Where the heavier nuclei go in LiH₄⁶⁺ as a piece of the face-centred cubic lattice

Sites 1–5 are fixed at (0,1,0), (1,0,0), (2,1,0), (2,2,1) and (3,0,0), in units of 1.4/√2. Arrangement I has Li on 1; II has Li on 2; III has Li on 3; IV has Li on 4; V has Li on 5. The other sites hold protons. An electron in ℝ³ has H = −½Δ − Σ Zᵢ/rᵢ in atomic units, Zᵢ being the 5 charges and rᵢ its distances to them. How do I, II, III, IV and V rank by the ground energy E, and by E + U with the nuclear repulsion U?

Bounds are rounded outwards (lower ones down, upper ones up). Differences and the percentage come from the printed bounds.

First, each one's point group, its repulsion, and the upper bound from an atomic orbital exp(−Zᵢrᵢ) on the best site:
I (C₁): U = 6/1.4 + 4/√3.92 + 5/√5.88 + 3/√9.8 is in [9.32629, 9.32630]. Site 1 feels the potential 1/1.4 + 1/1.98 + 1/2.42 + 1/3.13 ≈ 1.95, and gives E ≤ −6.45.
II (C₁): U = 8/1.4 + 4/√3.92 + 5/√5.88 + 1/√9.8 is in [10.11599, 10.11600]. Site 2 feels the potential 2/1.4 + 1/1.98 + 1/2.42 ≈ 2.35, and gives E ≤ −6.84.
III (C₁): U = 10/1.4 + 4/√3.92 + 3/√5.88 + 1/√9.8 is in [10.71977, 10.71978]. Site 3 feels the potential 3/1.4 + 1/1.98 ≈ 2.65, and gives E ≤ −7.14.
IV (C₁): U = 6/1.4 + 2/√3.92 + 9/√5.88 + 1/√9.8 is in [9.32684, 9.32685]. Site 4 feels the potential 1/1.4 + 3/2.42 ≈ 1.95, and gives E ≤ −6.45.
V (C₁): U = 6/1.4 + 4/√3.92 + 5/√5.88 + 3/√9.8 is in [9.32629, 9.32630]. Site 5 feels the potential 1/1.4 + 1/1.98 + 1/2.42 + 1/3.13 ≈ 1.95, and gives E ≤ −6.45.

By Lieb's monotonicity theorem, E can't fall if none of the 10 distances shrinks. No matching of equal nuclei does that for any two of I, II, III, IV and V.

Write E = −k²/2. Relative to −½Δ + k²/2, each k/rᵢ has the eigenvalue 1/n on the nth shell of Sturmians (hydrogen orbitals with exponent k) about its site. Raising these to 1/(N+1) past shell N can only strengthen the attraction, and dropping them only weaken it, so finite matrices enclose E (Birman–Schwinger). The table has these enclosures, and how many of the 10 pairs they order.
N | I | II | III | IV | V | by E | by E+U | time
2 | [−9.40, −4.69] | [−9.41, −4.85] | [−9.42, −4.97] | [−9.40, −4.68] | [−9.40, −4.70] | 0 | 0 | 60 ms
4 | [−7.39, −5.45] | [−7.53, −5.97] | [−7.66, −6.38] | [−7.38, −5.40] | [−7.39, −5.46] | 0 | 0 | 0.1 s
6 | [−6.84, −5.97] | [−7.12, −6.51] | [−7.34, −6.89] | [−6.82, −6.02] | [−6.84, −5.98] | 3 | 3 | 0.4 s
9 | [−6.61, −6.28] | [−6.96, −6.74] | [−7.23, −7.05] | [−6.61, −6.30] | [−6.62, −6.28] | 7 | 7 | 5.7 s

N = 9 leaves open I/IV, I/V, IV/V in E, and I/IV, I/V, IV/V in E + U. The ground state is invariant under its point group, and the same shells give a floor ρ under the second invariant level. So an invariant Gaussian trial function with variance σ² has Temple's E ≥ ⟨H⟩ − σ²/(ρ − ⟨H⟩).
I: 565 functions (8.7 s) give E ≤ ⟨H⟩ ≤ −6.479049 and σ² ≤ 0.000467; with ρ = −4.16, E(I) ≥ −6.479049 − 0.000467/2.319049 ≥ −6.47926.
IV: 565 functions (9.0 s) give E ≤ ⟨H⟩ ≤ −6.480476 and σ² ≤ 0.000451; with ρ = −4.18, E(IV) ≥ −6.480476 − 0.000451/2.300476 ≥ −6.48068.
V: 565 functions (8.7 s) give E ≤ ⟨H⟩ ≤ −6.482339 and σ² ≤ 0.000456; with ρ = −4.19, E(V) ≥ −6.482339 − 0.000456/2.292339 ≥ −6.48254.

With the best bounds above, the differences in E are II − III in [0.18, 0.39], V − II in [0.35, 0.48], IV − V in [0.00165, 0.00207] and I − IV in [0.00121, 0.00164]. So III < II < V < IV < I. The widest enclosure is 18% of the least difference between III and I, 0.66074. The differences in E + U are IV − V in [0.00219, 0.00263], I − IV in [0.00065, 0.00110], II − I in [0.30, 0.43] and III − II in [0.21, 0.43]. So V < IV < I < II < III.